The ground-state spin of Fe₇ as a sulfide-bridged vertex-sharing double cubane

Sites 1, 2, 3, 5, 6, 7 are Fe²⁺ (s = 2); site 4 is Fe³⁺ (s = 5/2). H = Σ J Sᵢ·Sⱼ over 12 bonds (model values, cm⁻¹):
J = 150 on 1–2, 1–3, 1–4, 2–3, 2–4, 3–4, 4–5, 4–6, 4–7, 5–6, 5–7, 6–7
Without diagonalizing, which total spin from 1/2 to 29/2 has the least energy E(S)? M is the total Sᶻ.

Bounds are rounded outwards (lower ones down, upper ones up) unless marked “about”. Differences and the percentage come from the printed bounds.

Lieb–Mattis fails on the loop 1–2–3–1, with its 3 antiferromagnetic bonds. A best collinear state turns 2, 4, 5 down and frustrates 1–3, 2–4, 4–5, 6–7, for an energy −8100 + 2×2700 = −2700 and |M| = 3/2.

S(A) sums the spins on the sites A, and a ⊗ b → c gives the sizes of two spins and of their sum. In a coupled state Sᵢ acts as gᵢS(A) (projection theorem), with g = 1 at first. Joining A to B adds the energy K times the product S(A)·S(B), where K = Σ J gᵢgⱼ over the bonds between them:
  Align S(3,6) to 4: g = 1/2.
  S₁ with S₂, 2 ⊗ 2 → 0: product (0 − 6 − 6)/2 = −6, K = 150, energy −900.
  S₅ with S₇, 2 ⊗ 2 → 0: product (0 − 6 − 6)/2 = −6, K = 150, energy −900.
  S(3,6) with S₄, 4 ⊗ 5/2 → 3/2: product (3.75 − 20 − 8.75)/2 = −12.5, K = 2×150×(1/2) = 150, energy −1875.
So min E ≤ −2×900 − 1875 = −3675, with S = 3/2 carried by S(3,4,6). DMRG finds nothing lower, which leaves E(3/2) ≤ −3675. Any sector with a lower bound above that is out.

Split H − 225M into solvable pieces, whose minima add up to a lower bound. M′ is a piece's own M:
  75 S(1,2,3,4)² − 225M′ is least at spin 1/2: 75×0.75 − 225×(1/2) = −56.25; likewise S(4,5,6,7)²
The pieces' fields total 225 on 1, 2, 3, 5, 6, 7; 2×225 = 450 on 4. The field in excess on single spins costs at most 225×(5/2) = 562.5. Subtract the squares' s(s+1) terms, 4012.5. The sum is −2×56.25 − 562.5 − 4012.5 = −4687.5, so at M = S, E(S) ≥ −4687.5 + 225S. That reaches −3675 at S = 9/2, and excludes S ≥ 11/2.

A moment bound minimizes ⟨H⟩ requiring only ⟨O†O⟩ ≥ 0 for spin polynomials O of a given degree (at degree 3, scalars and vectors on connected sites), and that S² acts as S(S+1) in the moments used. Optimality adds two facts about a sector's lowest state: ⟨[H, Sᵢ·Sⱼ×Sₖ]⟩ = 0, and ⟨[O, [H, O]]⟩ ≥ 0 for O = Σ c Sᵢ·Sⱼ. Certified bounds on E(S) (costs are for S = 3/2), with a dash where one wasn't run:
S | multiplets | degree 1 (3 moments, <0.1 s) ≥ | degree 2 (19, <0.1 s) ≥ | + optimality (19, <0.1 s) ≥ | + degree 3 (62, 0.3 s) ≥ | trial ≤
1/2 | 555 | −3848.4 | −3638.8 | −3638.8 | −3638.1 | −3599.9
3/2 | 1020 | −3973.4 | −3679.5 | −3679.5 | −3675.1 | −3675.0
5/2 | 1325 | −4012.6 | −3642.7 | −3642.7 | −3637.6 | −3599.9
7/2 | 1440 | −3974.3 | −3530.6 | – | – | –
9/2 | 1380 | −3860.0 | −3343.4 | – | – | –
At S = 1/2 the degree 3 minimization didn't converge, so that bound holds but may be needlessly low.
The spins not listed are already excluded.

Degree 1 removes none; degree 2 removes S = 1/2, 5/2, 7/2 and 9/2. E(3/2) is enclosed to 0.1 cm⁻¹ (0.0027% of 3675). So the ground state has S = 3/2, as the collinear state suggests. The lowest level of another spin lies between −3638.1 + 3675 = 36.9 and −3599.9 + 3675.1 = 75.2 cm⁻¹ higher. In H − hM, no higher spin crosses before h = −3637.6 + 3675 = 37.4 cm⁻¹, about 40 T at g = 2 (0.9337 cm⁻¹ per tesla).

Uncertified mean ⟨Sᶻᵢ⟩ at M = S = 3/2 in the last relaxation (trial state in brackets): 0.50 (0.50) on {1,2,3,5,6,7}, −1.50 (−1.50) on {4}.